Anharmonic zero-point energy of FZnBr

In dimensionless normal coordinates q ∈ ℝ⁴, without rotational and Coriolis terms, model FZnBr by H = Σωᵢ(pᵢ² + qᵢ²)/2 + V₃ + V₄ + 0.15Σqᵢ⁶, with pᵢ = −i∂ᵢ. In cm⁻¹, ω₁ = 678 (Zn–F stretch), ω₂ = 297 (Zn–Br stretch), ω₃ = 122 (bend) and ω₄ = 122 (bend), and

V₃ = −33q₁³ − 19q₁²q₂ + 7.3q₁q₂² + 45(q₁q₃² + q₁q₄²) − 10q₂³ + 7.8(q₂q₃² + q₂q₄²),
V₄ = 2.5q₁⁴ + 0.72q₁²q₂² − 9.6(q₁²q₃² + q₁²q₄²) + 0.51q₂⁴ − 0.7(q₂²q₃² + q₂²q₄²) + 1.7(q₃⁴ + q₄⁴) + 3.3q₃²q₄².

These are the leading terms, rounded, of a fit to B3LYP/def2-TZVPP gradients, and the sextic wall is added by hand. Bound the lowest eigenvalue E. All claims are about this model, not about experiment.

Bounds, including any figure marked "at least", are rounded outwards (lower ones down, upper ones up), and the threshold for t is rounded up. Widths and percentages come from the printed numbers.

The wall is needed. Without it, the potential along q = t(−1, 0, 1, 0) is 400t² − 12t³ − 5.4t⁴, negative beyond t = 7.57, so a wave packet moved out there has arbitrarily low energy.

The harmonic ground state has energy 609.5, plus ¾(2.5 + 0.51 + 3.4) + ¼(0.72 − 19.2 − 1.4 + 3.3) = 0.6625 from V₄ and 1.125 from the wall. So E ≤ 611.2875. At second order, V₃'s mean slopes lower this by 0.85²/1356 + 16.7²/594 = 0.4700, and its three-quantum states by 1.7052 (0.5491 from q₁q₃²). The result, 609.1123, is no bound.

For polynomials Wᵢ(q), ‖(∂ᵢ + Wᵢ)ψ‖² ≥ 0 says that pᵢ² ≥ ∂ᵢWᵢ − Wᵢ². So E ≥ L if the potential plus Σωᵢ(∂ᵢWᵢ − Wᵢ²)/2 − L is a sum of squares. A semidefinite program finds W and Gram matrices of sizes 16, 8, 8 and 3, which are then made exact and checked. The slack is the distance from L to the best upper bound, 609.067, relative to the 2.22 by which the harmonic state lies above that.

terms in Wᵢ | coefficients | L | slack | time
linear | 8 | 416.5 | 8670% | 200 ms
linear, and qᵢ², qᵢ³ | 14 | 540.8 | 3080% | 100 ms
any quadratic (without qᵢ³) | 22 | 565.4 | 1970% | 200 ms
cubic in qᵢ and one other mode | 42 | 608.45 | 28% | 200 ms
any cubic | 48 | 608.48 | 26% | 200 ms

Ritz's method gives E ≤ 610.78 with up to 2 quanta (15 states), 609.079 with up to 4 quanta (70 states), 609.069 with up to 6 quanta (210 states) and 609.067 with up to 14 quanta (3060 states).

The last certificate's largest terms are

W₁ ≈ 0.9977q₁ − 0.0483q₁² + 0.0471q₃² + 0.0471q₄² − 0.0265
W₂ ≈ 1.0042q₂ − 0.0504 − 0.0333q₂² + 0.0157q₃² + 0.0157q₄²
W₃ ≈ 0.9982q₃ + 0.1096q₁q₃ − 0.0259q₁²q₃ + 0.0244q₂q₃ + 0.0107q₃³
W₄ ≈ 0.9982q₄ + 0.1096q₁q₄ − 0.0259q₁²q₄ + 0.0244q₂q₄ + 0.0107q₄³

To first order, 45q₁q₃² calls for 2·45/922 = 0.098 as the coefficient of q₁q₃ in W₃; the optimum has 0.11. The dual program is a relaxation: it minimizes the energy over moments of q that obey just these inequalities. The next table gives the fall in L when one Wᵢ alone is kept linear, and uncertified moments for linear W / cubic W / the best Ritz state.

mode | loss | ⟨q⟩ | ⟨q²⟩ | ⟨q⁴⟩
1 (678) | 86 | −0.123 / 0.001 / 0.001 | 0.797 / 0.508 / 0.506 | 12.00 / 0.78 / 0.77
2 (297) | 7.7 | 0.020 / 0.056 / 0.056 | 0.529 / 0.504 / 0.503 | 4.31 / 0.76 / 0.76
3 (122) | 0.44 | 0 | 0.977 / 0.500 / 0.497 | 18.08 / 0.77 / 0.73
4 (122) | 0.44 | 0 | 0.977 / 0.500 / 0.497 | 18.08 / 0.77 / 0.73

Of the first row's slack, the second row (one-mode terms) removes 65%, and the fourth (those and pairs of modes) 99.68%. For this model of FZnBr, 608.48 ≤ E ≤ 609.067, a width of 0.096% of E. The harmonic value 609.5 is too high by at least 0.43, and the second-order one is too high by at least 0.045. With the wall raised from 0.15, the same methods give [609.8, 611.3] (width 1.5) at 0.45 and [614.3, 617.9] (width 3.6) at 1.5.

Gaps and ratios use the printed bounds unless stated. Intermediate decimals and uncertified values are each rounded from full precision. The final lower bound is the row 'any cubic', and needs its whole certificate, not just the terms printed.